Anticommuting sets for a cluster–Ising model on a bow tie

Each site has a spin ½ with Pauli matrices X, Y, Z, and a string is a product of these. Enclose the lowest eigenvalue E₀ of
  (a) H = −X₁Z₂Z₃ − Z₁X₂Z₃ − Z₁Z₂X₃Z₄Z₅ − Z₃X₄Z₅ − Z₃Z₄X₅ − Z₁Z₂ − Z₁Z₃ − Z₂Z₃ − Z₃Z₄ − Z₃Z₅ − Z₄Z₅
  (b) H = −X₁Z₂Z₃ − Z₁X₂Z₃ − Z₁Z₂X₃Z₄Z₅ − Z₃X₄Z₅ − Z₃Z₄X₅ − 4Z₁Z₂ − 4Z₁Z₃ − 4Z₂Z₃ − 4Z₃Z₄ − 4Z₃Z₅ − 4Z₄Z₅

Bounds are rounded outwards (lower ones down, upper ones up). Percentages come from the rounded numbers as printed.

(a) Giving each term its own lowest eigenvalue, E₀ ≥ −11. These terms anticommute:
  X₁Z₂Z₃ with Z₁Z₂, Z₁Z₃
  Z₁X₂Z₃ with Z₁Z₂, Z₂Z₃
  Z₁Z₂X₃Z₄Z₅ with Z₁Z₃, Z₂Z₃, Z₃Z₄, Z₃Z₅
  Z₃X₄Z₅ with Z₃Z₄, Z₄Z₅
  Z₃Z₄X₅ with Z₃Z₅, Z₄Z₅
A sum Σ aP of mutually anticommuting strings squares to Σ a², so it is at least −√(Σ a²). Splitting the terms into such groups,
  −Z₁Z₃ − X₁Z₂Z₃ ≥ −√(1 + 1) = −√2
  −Z₁X₂Z₃ − Z₂Z₃ ≥ −√(1 + 1) = −√2
  −Z₃Z₄ − Z₃X₄Z₅ ≥ −√(1 + 1) = −√2
  −Z₃Z₄X₅ − Z₄Z₅ ≥ −√(1 + 1) = −√2
  −Z₃Z₅ − Z₁Z₂X₃Z₄Z₅ ≥ −√(1 + 1) = −√2
  −Z₁Z₂ ≥ −1
and E₀ ≥ −1 − 5√2 ≥ −8.0711.

Putting a = ⟨P⟩ gives Σ⟨P⟩² ≤ 1 on any such set. These inequalities can be added with weights, even where the sets overlap. The weighted sets
  1 × {Z₁X₂Z₃, Z₁Z₂}
  5 × {Z₁X₂Z₃, Z₂Z₃}
  4 × {X₁Z₂Z₃, Z₁Z₂}
  2 × {X₁Z₂Z₃, Z₁Z₃}
  5 × {Z₃Z₄X₅, Z₃Z₅}
  2 × {Z₃X₄Z₅, Z₃Z₄}
  1 × {Z₃Z₄X₅, Z₄Z₅}
  4 × {Z₃X₄Z₅, Z₄Z₅}
  3 × {Z₁Z₂X₃Z₄Z₅, Z₁Z₃}
  3 × {Z₁Z₂X₃Z₄Z₅, Z₃Z₄}
add up to 6⟨X₁Z₂Z₃⟩² + 6⟨Z₁X₂Z₃⟩² + 6⟨Z₁Z₂X₃Z₄Z₅⟩² + 6⟨Z₃X₄Z₅⟩² + 6⟨Z₃Z₄X₅⟩² + 5⟨Z₁Z₂⟩² + 5⟨Z₁Z₃⟩² + 5⟨Z₂Z₃⟩² + 5⟨Z₃Z₄⟩² + 5⟨Z₃Z₅⟩² + 5⟨Z₄Z₅⟩² ≤ 30. By Cauchy–Schwarz, with each squared coupling divided by its coefficient in that sum,
  ⟨H⟩² ≤ 30·(1/6 + 1/6 + 1/6 + 1/6 + 1/6 + 1/5 + 1/5 + 1/5 + 1/5 + 1/5 + 1/5) = 61,
so E₀ ≥ −√61 ≥ −7.8103.

For an upper bound, take these blocks side by side (unnormalized, with Z = 1 on ↑):
  7|↑↑↑⟩ + |↑↑↓⟩ + 2|↑↓↑⟩ + 2|↓↑↑⟩ − |↓↓↑⟩ on sites 1, 2 and 3, with ⟨Z₃⟩ = 57/59, ⟨Z₁Z₂⟩ = 43/59, ⟨Z₁Z₃⟩ = ⟨Z₂Z₃⟩ = 47/59, ⟨X₁Z₂Z₃⟩ = ⟨Z₁X₂Z₃⟩ = 32/59, ⟨Z₁Z₂X₃⟩ = 14/59
  7|↑↑⟩ + 2|↑↓⟩ + 2|↓↑⟩ − |↓↓⟩ on sites 4 and 5, with ⟨Z₄⟩ = ⟨Z₅⟩ = 24/29, ⟨X₄Z₅⟩ = ⟨Z₄X₅⟩ = 16/29, ⟨Z₄Z₅⟩ = 21/29
A term's mean is the product of its parts' means in the blocks. This gives ⟨H⟩ = −32/59 − 32/59 − (14/59)·(21/29) − (57/59)·(16/29) − (57/59)·(16/29) − 43/59 − 47/59 − 47/59 − (57/59)·(24/29) − (57/59)·(24/29) − 21/29 ≤ −6.9678.

Hence −7.8103 ≤ E₀ ≤ −6.9678, a gap of 12% of the trial energy's depth below the spectrum's mean (at 0). Numerically (uncertified) E₀ ≈ −7.2301, so the lower bound has 69% of the slack. In the numerical ground state the sets have Σ⟨P⟩² ≈ 0.86, 0.93, 0.86, 0.93, 0.93, 0.93, 0.86, 0.86, 0.76, 0.76. Equality in the bound would need, among other things, ⟨Z₁Z₂X₃Z₄Z₅⟩ ≈ 0.64, ⟨X₁Z₂Z₃⟩ ≈ 0.64 and ⟨Z₁X₂Z₃⟩ ≈ 0.64, where that state has 0.39, 0.56 and 0.56.

(b) Term by term, E₀ ≥ −29. Grouping the terms,
  −4Z₁Z₃ − X₁Z₂Z₃ ≥ −√(16 + 1) = −√17
  −Z₁X₂Z₃ − 4Z₂Z₃ ≥ −√(1 + 16) = −√17
  −4Z₃Z₄ − Z₃X₄Z₅ ≥ −√(16 + 1) = −√17
  −Z₃Z₄X₅ − 4Z₄Z₅ ≥ −√(1 + 16) = −√17
  −4Z₃Z₅ − Z₁Z₂X₃Z₄Z₅ ≥ −√(16 + 1) = −√17
  −4Z₁Z₂ ≥ −4
and E₀ ≥ −4 − 5√17 ≥ −24.6156.

The weighted sets
  1 × {Z₁X₂Z₃, Z₂Z₃}
  1 × {X₁Z₂Z₃, Z₁Z₂}
  1 × {Z₃Z₄X₅, Z₃Z₅}
  1 × {Z₃X₄Z₅, Z₄Z₅}
  1 × {Z₁Z₂X₃Z₄Z₅, Z₁Z₃}
  1 × {Z₁Z₂X₃Z₄Z₅, Z₃Z₄}
add up to ⟨X₁Z₂Z₃⟩² + ⟨Z₁X₂Z₃⟩² + 2⟨Z₁Z₂X₃Z₄Z₅⟩² + ⟨Z₃X₄Z₅⟩² + ⟨Z₃Z₄X₅⟩² + ⟨Z₁Z₂⟩² + ⟨Z₁Z₃⟩² + ⟨Z₂Z₃⟩² + ⟨Z₃Z₄⟩² + ⟨Z₃Z₅⟩² + ⟨Z₄Z₅⟩² ≤ 6. By Cauchy–Schwarz,
  ⟨H⟩² ≤ 6·(1 + 1 + 1/2 + 1 + 1 + 16 + 16 + 16 + 16 + 16 + 16) = 603,
so E₀ ≥ −3√67 ≥ −24.5561.

For an upper bound, take the uniform mixture with Z₁Z₂ = Z₁Z₃ = Z₃Z₄ = Z₃Z₅ = 1. Only products of the fixed strings have nonzero means, so ⟨X₁Z₂Z₃⟩ = ⟨Z₁X₂Z₃⟩ = ⟨Z₁Z₂X₃Z₄Z₅⟩ = ⟨Z₃X₄Z₅⟩ = ⟨Z₃Z₄X₅⟩ = 0, ⟨Z₂Z₃⟩ = ⟨Z₄Z₅⟩ = 1. This gives ⟨H⟩ = −4 − 4 − 4 − 4 − 4 − 4 = −24.

Hence −24.5561 ≤ E₀ ≤ −24, a gap of 2.3% of the trial energy's depth below the spectrum's mean (at 0). Numerically E₀ ≈ −24.2821, so the upper bound has 51% of the slack. In the ground state the sets have Σ⟨P⟩² ≈ 1.00, 0.98, 1.00, 0.98, 0.98, 0.98. Equality in the bound would need, among other things, ⟨X₁Z₂Z₃⟩ ≈ 0.24, ⟨Z₁X₂Z₃⟩ ≈ 0.24 and ⟨Z₃X₄Z₅⟩ ≈ 0.24, where that state has 0.13, 0.13 and 0.13.